Handy–Bessis bounds for the potential −2/r + r⁴ inside a hard wall at r = 4 (five dimensions, ℓ = 1)

A particle in five dimensions has H = p² + V(r) inside a hard wall at r = 4, with V = −2/r + r⁴ and ħ = 2m = 1. Its angular momentum is ℓ = 1. Bound the lowest level of this sector, E₀.

Bounds, including derived ones, are rounded outwards (lower ones down, upper ones up). Widths and widening factors come from the printed numbers.

The reduced radial function u obeys −u″ + Uu = Eu, with U = 6r⁻² − 2r⁻¹ + r⁴, and vanishes at the origin like r³. The lowest state has no node, so μₜ = ∫rᵗ Gu dr, with G = r³, are the moments of a positive measure. For a test function Gh, (H − E)Gh = GR with
  R = −h″ − 6r⁻¹h′ + (r⁴ − 2r⁻¹ − E)h.
At E = E₀, ∫GRu dr = −σh(4), where σ = r³ |u′| at r = 4. Taking h = rᵗ gives
  μₜ₊₄ − Eμₜ − 2μₜ₋₁ − t(t + 5)μₜ₋₂ + σ·4ᵗ = 0
With μ₀ = 1, in terms of E, μ₁, μ₋₁, μ₂, μ₃ and μ₄,
  σ = E + 2μ₋₁ − μ₄
  μ₅ = 2 − 4E + Eμ₁ − 2μ₋₁ + 4μ₄
  μ₆ = 14 − 16E + 2μ₁ − 32μ₋₁ + Eμ₂ + 16μ₄
  μ₇ = −64E + 24μ₁ − 128μ₋₁ + 2μ₂ + Eμ₃ + 64μ₄

Their Hankel matrix must be positive, also when weighted by 4r⁻¹ − 1. For instance,
  μ₃μ₅ − μ₄² = 2μ₃ − 4Eμ₃ + Eμ₁μ₃ + 4μ₃μ₄ − 2μ₃μ₋₁ − μ₄² ≥ 0
  μ₄μ₆ − μ₅² = −4 + 16E − 16E² − 4Eμ₁ + 8E²μ₁ − 2μ₄ + 16Eμ₄ + 8μ₋₁ − 16Eμ₋₁ − E²μ₁² + 2μ₁μ₄ − 8Eμ₁μ₄ + 4Eμ₁μ₋₁ + Eμ₂μ₄ − 16μ₄μ₋₁ − 4μ₋₁² ≥ 0
Where that fails, some h has R > 0 and is not negative at a wall, which the integral above forbids at E₀. At E = 6,
  h = r² − 4r + 4.3
  h′ = 2r − 4
  h″ = 2
  R = r⁶ − 4r⁵ + 4.3r⁴ − 6r² + 22r − 31.8 + 15.4r⁻¹
R is positive for 0 < r < 4, with minimum 0.47 at r ≈ 1.85. As h > 0 too, the local energy E + R/h exceeds E, and E₀ > 6 (Barta).
At E = 9.09,
  h = r⁸ − 16r⁷ + 107r⁶ − 384r⁵ + 788.9r⁴ − 923.6r³ + 627.1r² − 359.1r + 210.065
  h′ = 8r⁷ − 112r⁶ + 642r⁵ − 1920r⁴ + 3155.6r³ − 2770.8r² + 1254.2r − 359.1
  h″ = 56r⁶ − 672r⁵ + 3210r⁴ − 7680r³ + 9466.8r² − 5541.6r + 1254.2
  R = r¹² − 16r¹¹ + 107r¹⁰ − 384r⁹ + 779.81r⁸ − 780.16r⁷ − 417.53r⁶ + 4261.46r⁵ − 13255.036r⁴ + 26017.724r³ − 32253.539r² + 24176.419r − 9970.69085 + 1734.47r⁻¹
R is positive for 0 < r < 4, with minimum 0.038 at r ≈ 1.34. Also h > 0, so E₀ > 9.09.
At E = 13,
  h = r⁴ − 6r³ + 10r² + r − 10
  h′ = 4r³ − 18r² + 20r + 1
  h″ = 12r² − 36r + 20
  R = r⁸ − 6r⁷ + 10r⁶ + r⁵ − 23r⁴ + 76r³ − 154r² + 111r − 12 + 14r⁻¹
R is positive for 0 < r < 4, with minimum 0.21 at r ≈ 2.43. Here h(4) = 26, and h changes sign at r ≈ 2.00. Kept only where h < 0, so that hR < 0, the test function is a trial state of energy below E, so E₀ < 13.
At E = 9.35,
  h = r⁶ − 14r⁵ + 77.4r⁴ − 210r³ + 274.4r² − 122.6r − 27.43
  h′ = 6r⁵ − 70r⁴ + 309.6r³ − 630r² + 548.8r − 122.6
  h″ = 30r⁴ − 280r³ + 928.8r² − 1260r + 548.8
  R = r¹⁰ − 14r⁹ + 77.4r⁸ − 210r⁷ + 265.05r⁶ + 6.3r⁵ − 789.12r⁴ + 2508.7r³ − 4932.04r² + 5637.51r − 3339.9295 + 790.46r⁻¹
R is positive for 0 < r < 4, with minimum 0.055 at r ≈ 1.58. Here h(4) = 6.97, and h changes sign at r ≈ 2.29, so E₀ < 9.35.
The table has the best bounds found as more moments are used, each with an exactly checked h. Diagonalization guides the search for E. The interval's width is relative to the first excitation energy in this sector, E₁ − E₀ ≈ 9.76.

moments up to | matrix size | E₀ | width | seconds
r⁴ | 3 | none | — | 0.02
r⁶ | 4 | ≥ 7.0 | — | 0.03
r⁸ | 5 | [8.2, 12.0] | 0.39 | 0.04
r¹⁰ | 6 | [8.84, 9.29] | 0.046 | 0.05
r¹² | 7 | [9.101, 9.18] | 0.0081 | 0.06
r¹⁴ | 8 | [9.116, 9.1276] | 0.0012 | 0.07
r¹⁶ | 9 | [9.1233, 9.1251] | 1.8×10⁻⁴ | 0.08
r²⁰ | 11 | [9.123934, 9.123984] | 5.1×10⁻⁶ | 0.1
r²⁴ | 13 | [9.1239534, 9.1239552] | 1.8×10⁻⁷ | 0.2

With moments up to r¹⁰: without the matrix weighted by 4r⁻¹ − 1, only E₀ ≥ 6.0 is found. Leaving out the sign of σ widens the interval to [8.73, 9.41], by a factor of 1.5.

Let E* be the lowest level for ℓ = 2. With test functions r⁴ h, and now μₜ = ∫rᵗ r⁴ u dr and σ = r⁴ |u′| at r = 4,
  R = −h″ − 8r⁻¹h′ + (r⁴ − 2r⁻¹ − E)h
  μₜ₊₄ − Eμₜ − 2μₜ₋₁ − t(t + 7)μₜ₋₂ + σ·4ᵗ = 0
  σ = E + 2μ₋₁ − μ₄
  μ₅ = 2 − 4E + Eμ₁ + 4μ₄
  μ₆ = 18 − 16E + 2μ₁ − 32μ₋₁ + Eμ₂ + 16μ₄
At E = 13,
  h = −r⁶ + 16r⁵ − 92r⁴ + 235r³ − 223r² − 80.55r + 199.1
  h′ = −6r⁵ + 80r⁴ − 368r³ + 705r² − 446r − 80.55
  h″ = −30r⁴ + 320r³ − 1104r² + 1410r − 446
  R = −r¹⁰ + 16r⁹ − 92r⁸ + 235r⁷ − 210r⁶ − 286.55r⁵ + 1441.1r⁴ − 3831r³ + 6477r² − 5556.85r + 1586.8 + 246.2r⁻¹
R is positive for 0 < r < 4, with minimum 0.060 at r ≈ 1.31. Also h > 0, so E* > 13.
At E = 13.6,
  h = r⁶ − 13r⁵ + 67.7r⁴ − 176.3r³ + 228.4r² − 114.3r − 6.18
  h′ = 6r⁵ − 65r⁴ + 270.8r³ − 528.9r² + 456.8r − 114.3
  h″ = 30r⁴ − 260r³ + 812.4r² − 1057.8r + 456.8
  R = r¹⁰ − 13r⁹ + 67.7r⁸ − 176.3r⁷ + 214.8r⁶ + 60.5r⁵ − 978.9r⁴ + 3042.28r³ − 5732.44r² + 6386.68r − 3798.552 + 926.76r⁻¹
R is positive for 0 < r < 4, with minimum 0.075 at r ≈ 1.64. Here h(4) = 23.02, and h changes sign at r ≈ 2.41, so E* < 13.6.
Moments up to r²⁴ put E* in [13.4021446, 13.4021490], and E* − E₀ in [4.2781894, 4.2781956].